Extinction rate of a population with infection and gap filling

Each site of an infinite chain is empty (0) or holds a particle (1). Strings of adjacent sites change as follows:
1 → 0 at rate 1
10 → 11 and 01 → 11 at rate 0.25 each
101 → 111 at rate 0.5
Bound the gap α above the empty state: the supremum of the rates at which the mean particle number decays exponentially from every finite start.

Bounds are rounded outwards (lower ones down, upper ones up). The percentage width comes from the printed bounds.

Let [w] count the occurrences of a pattern w, with * for any site, and let a prime denote the expected rate of change. Empty sites can be eliminated, as in [10] = [1] − [11]. Then
[1]′ = −0.5[1] − 0.5[11] + 0.5[1*1] − 0.5[111]
[11]′ = 0.5[1] − 2.5[11] + 1.5[1*1] − 1.5[111]
[1*1]′ = 0.5[11] − 2[1*1] − 0.5[111] + 0.5[1**1] + 0.25[1*11] + 0.25[11*1] − [1111]
[111]′ = 0.5[11] + [1*1] − 4.5[111] + 0.75[1*11] + 0.75[11*1] − 1.5[1111]

Lower bounds. These equations need not close. It is enough to find a combination F, at least a multiple of the particle number, with F′ ≤ −γF in every finite configuration; then α ≥ γ.
- F = [1] has F′ = −0.5[1] − 0.5[11] + 0.5[1*1] − 0.5[111]. On the configurations 1, 11, 101, 111, 1001, 1011, 1101, 1111, −F′/F is 0.50, 0.75, 0.25, 0.83, 0.50, 0.50, 0.50, 0.88. In general −F′ = [11] + 0.5[001] ≥ 0, which does not show decay.
- F = 10[1] − 3[11] = 7[1] + 3[01] has F′ = −6.5[1] + 2.5[11] + 0.5[1*1] − 0.5[111]. On the configurations 1, 11, 101, 111, 1001, 1011, 1101, 1111, −F′/F is 0.65, 0.62, 0.63, 0.60, 0.65, 0.61, 0.61, 0.60. In general −F′ − 0.57F = 0.01[1] + 0.29[01] + 0.5[001] ≥ 0, so α ≥ 0.57.
- F = 20[1] − 5[11] + [1*1] − [111] = 15[1] + 5[01] + [101] has F′ = −12.5[1] + 2.5[11] − 0.5[1*1] + 1.5[111] + 0.5[1**1] − 0.5[1*11] − 0.5[11*1] + 0.5[1111]. On the configurations 1, 11, 101, 111, 1001, 1011, 1101, 1111, −F′/F is 0.63, 0.64, 0.62, 0.63, 0.61, 0.63, 0.63, 0.62. In general −F′ − 0.6F = [011] + 0.4[101] + 0.5[0001] ≥ 0, so α ≥ 0.6.

Upper bounds. Ending the process once its particles span more than 3 sites only speeds the decay. The shapes 1, 11, 101, 111 then have the generator G = [[−1.5,0.5,0,0], [2,−2.5,0,0.5], [2,0,−3.5,1], [0,2,1,−3.5]]. The vector f = (9, 14, 11, 14) has −Gf = (6.5, 10, 6.5, 10) ≤ 0.723f, so α ≤ 0.723. Widths 2, 4, 6, 9, 12 with f optimized give 0.882, 0.662, 0.6348, 0.63114, 0.630985 (the last in 4 s).

An F with F′ ≥ −γF likewise gives α ≤ γ. Linear programs over the patterns up to each length, verified in integers, give:
length | α ≥ | α ≤ | seconds
1 | none | 1.00 | 0.2
2 | 0.585 | 0.6340 | 0.2
3 | 0.613 | 0.63135 | 0.2
4 | 0.6250 | 0.63103 | 0.3
5 | 0.6289 | 0.63099 | 0.4
6 | 0.63030 | 0.63099 | 0.8
8 | 0.630890 | 0.63099 | 15

So 0.630890 ≤ α ≤ 0.630985, a width of 0.015% of the upper bound. Of the lengths tried, 2 is the first to prove exponential extinction.